Overlapping pair projectors on a graph of six sites and seven bonds

Each site has d states, and Pᵢⱼ projects two sites on the pair state (i,j) = Σₖ|kk⟩/√d. Enclose the lowest eigenvalue E₀ of
  (a) H = −2P₁₂ − 4P₁₃ − 4P₂₃ − 2P₂₄ − P₃₅ − P₄₅ − P₄₆, with d = 4
  (b) H = −2P₁₂ − 4P₁₃ − 4P₂₃ − 2P₂₄ − P₃₅ − 2P₄₅ − 4P₄₆, with d = 4
  (c) H = −4P₁₂ − 2P₁₃ − 2P₂₃ − P₂₄ − 2P₃₅ − P₄₅ − 2P₄₆, with d = 3

Bounds, including intermediate ones, are rounded outwards (lower ones down, upper ones up). Percentages come from the rounded numbers as printed.

(a) Giving each term its own lowest eigenvalue, E₀ ≥ −15. Two projectors that share a site obey PP′P = P/d², so their ranges overlap by 1/d. Divide each bond's coupling into weights w for its two ends. Around one site, Σ wP is then at most the top eigenvalue of the Gram matrix with diagonal w and other entries √(ww′)/d. That matrix is diagonal plus rank one, so a number λ, no less than any w, is at least that eigenvalue if Σ w/(dλ − (d − 1)w) ≤ 1. Split −H into the left sides of
  P₁₂ + P₁₃ ≤ 1.25, as 1/2 + 1/2 = 1
  P₁₂ + P₂₃ + P₂₄ ≤ 1.5, as 1/3 + 1/3 + 1/3 = 1
  3P₁₃ + 3P₂₃ + P₃₅ ≤ 3.89, as 3/6.56 + 3/6.56 + 1/12.56 ≤ 0.9943
  P₂₄ + P₄₅ + P₄₆ ≤ 1.5, as 1/3 + 1/3 + 1/3 = 1
So E₀ ≥ −8.14.

For an upper bound, take 2a + b with a = (1,3)(2,4)(5,6), b = (1,4)(2,3)(5,6). Two such products, drawn together, form loops, and overlap by d^(loops − pairs). Pᵢⱼ multiplies that by 1 if i and j are an odd number of steps apart on a loop, by 1/d if an even number, and by 1/d² if on different loops. So
  ⟨a|H|a⟩ = −(6 + 9/16) = −105/16
  ⟨a|b⟩ = 1/4, ⟨a|H|b⟩ = −(1/4)(10 + 2/4 + 3/16) = −171/64
  ⟨b|H|b⟩ = −(4 + 11/16) = −75/16
and ⟨H⟩ = [4·(−105/16) + 4·(−171/64) − 75/16]/[4 + 4·(1/4) + 1] = −111/16 = −6.9375.

Hence −8.14 ≤ E₀ ≤ −6.9375, a gap of 20% of the trial energy's depth below the spectrum's mean (at −15/16). Numerically (uncertified) E₀ ≈ −7.3338, so the lower bound has 67% of the slack.

(b) Term by term, E₀ ≥ −19. Split −H into the left sides of
  P₁₂ + P₁₃ ≤ 1.25, as 1/2 + 1/2 = 1
  P₁₂ + P₂₃ + (1/2)P₂₄ ≤ 1.33, as 1/2.32 + 1/2.32 + 0.5/3.82 ≤ 0.9930
  3P₁₃ + 3P₂₃ + P₃₅ ≤ 3.89, as 3/6.56 + 3/6.56 + 1/12.56 ≤ 0.9943
  (3/2)P₂₄ + 2P₄₅ + 4P₄₆ ≤ 4.41, as 1.5/13.14 + 2/11.64 + 4/5.64 ≤ 0.9952
So E₀ ≥ −10.88.

For an upper bound, take 2a + 2b + c with a = (1,3)(2,5)(4,6), b = (1,5)(2,3)(4,6), c = (1,2)(3,5)(4,6). So
  ⟨a|H|a⟩ = −(8 + 11/16) = −139/16
  ⟨a|b⟩ = 1/4, ⟨a|H|b⟩ = −(1/4)(12 + 3/4 + 4/16) = −13/4
  ⟨a|c⟩ = 1/4, ⟨a|H|c⟩ = −(1/4)(11 + 4/4 + 4/16) = −49/16
  ⟨b|H|b⟩ = −(8 + 11/16) = −139/16
  ⟨b|c⟩ = 1/4, ⟨b|H|c⟩ = −(1/4)(11 + 4/4 + 4/16) = −49/16
  ⟨c|H|c⟩ = −(7 + 12/16) = −31/4
and ⟨H⟩ = [4·(−139/16) + 8·(−13/4) + 4·(−49/16) + 4·(−139/16) + 4·(−49/16) − 31/4]/[4 + 8·(1/4) + 4·(1/4) + 4 + 4·(1/4) + 1] = −511/52 ≤ −9.8269.

Hence −10.88 ≤ E₀ ≤ −9.8269, a gap of 12% of the trial energy's depth below the spectrum's mean (at −19/16). Numerically E₀ ≈ −10.0221, so the lower bound has 81% of the slack.

(c) Term by term, E₀ ≥ −14. Split −H into the left sides of
  2P₁₂ + P₁₃ ≤ 2.19, as 2/2.57 + 1/4.57 ≤ 0.9971
  2P₁₂ + P₂₃ + (1/2)P₂₄ ≤ 2.28, as 2/2.84 + 1/4.84 + 0.5/5.84 ≤ 0.9965
  P₁₃ + P₂₃ + 2P₃₅ ≤ 2.42, as 1/5.26 + 1/5.26 + 2/3.26 ≤ 0.9938
  (1/2)P₂₄ + P₄₅ + 2P₄₆ ≤ 2.28, as 0.5/5.84 + 1/4.84 + 2/2.84 ≤ 0.9965
So E₀ ≥ −9.17.

For an upper bound, take 5a + b + c with a = (1,2)(3,5)(4,6), b = (1,3)(2,5)(4,6), c = (1,5)(2,3)(4,6). So
  ⟨a|H|a⟩ = −(8 + 6/9) = −26/3
  ⟨a|b⟩ = 1/3, ⟨a|H|b⟩ = −(1/3)(10 + 2/3 + 2/9) = −98/27
  ⟨a|c⟩ = 1/3, ⟨a|H|c⟩ = −(1/3)(10 + 2/3 + 2/9) = −98/27
  ⟨b|H|b⟩ = −(4 + 10/9) = −46/9
  ⟨b|c⟩ = 1/3, ⟨b|H|c⟩ = −(1/3)(6 + 6/3 + 2/9) = −74/27
  ⟨c|H|c⟩ = −(4 + 10/9) = −46/9
and ⟨H⟩ = [25·(−26/3) + 10·(−98/27) + 10·(−98/27) − 46/9 + 2·(−74/27) − 46/9]/[25 + 10·(1/3) + 10·(1/3) + 1 + 2·(1/3) + 1] = −8234/927 ≤ −8.8824.

Hence −9.17 ≤ E₀ ≤ −8.8824, a gap of 3.9% of the trial energy's depth below the spectrum's mean (at −14/9). Numerically E₀ ≈ −8.9510, so the lower bound has 76% of the slack.